Model of an ion on its second red and first blue sidebands with a Stark term: which of two sectors lies lower

A doublet (σz = ±1, σ₊ = σ₋† = |↑⟩⟨↓|) couples to an untruncated oscillator a. In units of a's quantum,
H = a†a + 0.5σz − 0.25σz a†a + 0.2(a²σ₊ + a†²σ₋) + 1.5(a†σ₊ + aσ₋).
E₁ is the lowest energy among the states that H connects to |0,↓⟩ (no quanta), and E₂ the same for |0,↑⟩. Enclose E₂ − E₁.

Bounds are rounded outwards (lower ones down, upper ones up), and pivots are rounded down. Gaps come from the printed numbers.

First sector. a²σ₊ annihilates |0,↓⟩, and a†σ₊ and a†²σ₋ alternately generate |0,↓⟩, |1,↑⟩, |3,↓⟩, |4,↑⟩, |6,↓⟩, …. In this chain d(n) = ⟨n|H|n⟩ and β(n) = ⟨n−1|H|n⟩², counting sites from 0.
|3j,↓⟩: d(2j) = 3j − 0.5 + 0.25(3j) = 3.75j − 0.5, β(2j) = 0.04(3j)(3j−1).
|3j+1,↑⟩: d(2j+1) = (3j+1) + 0.5 − 0.25(3j+1) = 2.25j + 1.25, β(2j+1) = 2.25(3j+1).
Thus d = −0.5, 1.25, 3.25, 3.5, 7, 5.75, 10.75, 8, … and β = 0, 2.25, 0.24, 9, 1.2, 15.75, 2.88, 22.5, ….

Second sector. aσ₋ annihilates |0,↑⟩, and a†²σ₋ and a†σ₊ alternately generate |0,↑⟩, |2,↓⟩, |3,↑⟩, |5,↓⟩, |6,↑⟩, ….
|3j,↑⟩: d(2j) = 3j + 0.5 − 0.25(3j) = 2.25j + 0.5, β(2j) = 2.25(3j).
|3j+2,↓⟩: d(2j+1) = (3j+2) − 0.5 + 0.25(3j+2) = 3.75j + 2, β(2j+1) = 0.04(3j+2)(3j+1).
Thus d = 0.5, 2, 2.75, 5.75, 5, 9.5, 7.25, 13.25, … and β = 0, 0.08, 6.75, 0.8, 13.5, 2.24, 20.25, 4.4, ….

In the first sector, ψ = (20, −12, 2, −1) has Σψ² = 549 and Σdψ² = −200 + 180 + 13 + 3.5 = −3.5, and the links subtract 2(240√2.25 + 24√0.24 + 2√9) ≥ 755.51, so ⟨H⟩ ≤ (−3.5 − 755.51)/549 ≤ −1.382. For any weight q > 0, a link can lower the energy by at most qψ(n)² + (β/q)ψ(n−1)², by a completed square. So H ≥ diag R, with R(n) = d(n) − q(n) − β(n+1)/q(n+1) and q(0) = 0. In the second sector, q(2j) = 0.625(3j) and q(2j+1) = 0.625(3j+2) give
R(2j) = 2.25j + 0.5 − 0.625(3j) − 0.064(3j+1) = 0.183j + 0.436,
R(2j+1) = 3.75j + 2 − 0.625(3j+2) − 3.6 = 1.875j − 2.85.
Beyond site 4, R(n) ≥ R(5) = 0.9 ≥ x = −0.403, so there the pivots of H − x, eliminated inwards by p(n) = d(n) − x − β(n+1)/p(n+1), are at least q(n). From q(5) = 5, rounding down:
p(4): 5.403 − 2.24/5 → 4.955
p(3): 6.153 − 13.5/4.955 → 3.428
p(2): 3.153 − 0.8/3.428 → 2.919
p(1): 2.403 − 6.75/2.919 → 0.09
p(0): 0.903 − 0.08/0.09 → 0.014
All are positive, so E₂ ≥ −0.403 > −1.382 ≥ E₁.

Conversely, for E₂, ψ = (6, −20, 18, −4, 3) has Σψ² = 785 and Σdψ² = 18 + 800 + 891 + 92 + 45 = 1846, and the links subtract 2(120√0.08 + 360√6.75 + 72√0.8 + 12√13.5) ≥ 2155.47, so ⟨H⟩ ≤ (1846 − 2155.47)/785 ≤ −0.394. For E₁, q(2j) = 0.625(3j) and q(2j+1) = 0.625(3j+1) give
R(2j) = 3.75j − 0.5 − 0.625(3j) − 3.6 = 1.875j − 4.1,
R(2j+1) = 2.25j + 1.25 − 0.625(3j+1) − 0.064(3j+2) = 0.183j + 0.497.
Beyond site 3, R(n) ≥ R(4) = −0.35 ≥ x = −1.386, and from q(4) = 3.75:
p(3): 4.886 − 1.2/3.75 → 4.566
p(2): 4.636 − 9/4.566 → 2.664
p(1): 2.636 − 0.24/2.664 → 2.545
p(0): 0.886 − 2.25/2.545 → 0.001
Hence 0.979 ≤ E₂ − E₁ ≤ −0.394 + 1.386 = 0.992.

With more digits, and the two gaps' sum relative to the splitting of about 0.984:
last site kept | E₁ | E₂ | both gaps/splitting | decided | time
1 | [−2.23, −1.36] | [−1.64, 0.45] | 3.0 | no | 6 ms
2 | [−1.420, −1.374] | [−0.98, −0.30] | 0.74 | yes | 6 ms
4 | [−1.38411, −1.38374] | [−0.4018, −0.3959] | 0.0064 | yes | 6 ms
5 | [−1.383930, −1.383910] | [−0.4004, −0.3986] | 0.0018 | yes | 5 ms
7 | [−1.38392139, −1.38392116] | [−0.399836, −0.399809] | 2.8e-5 | yes | 7 ms
So 0.984085 ≤ E₂ − E₁ ≤ 0.984113 from the last row, against 1 without the coupling. The last row's upper states have ⟨a†a⟩ ≈ 0.294 and ⟨σz⟩ ≈ −0.484, against ⟨a†a⟩ ≈ 2.44 and ⟨σz⟩ ≈ −0.069 (uncertified).

With the couplings scaled by λ:
λ | E₂ − E₁
0.25 | [1.07, 1.08]
0.5 | [1.25, 1.26]
0.75 | [1.29, 1.30]
1 | [0.984, 0.985]
1.25 | [0.626, 0.627]
1.5 | [0.266, 0.267]
2 | [−0.00470, −0.00469]
Both levels are continuous in λ, so they cross between λ = 1.5 and 2.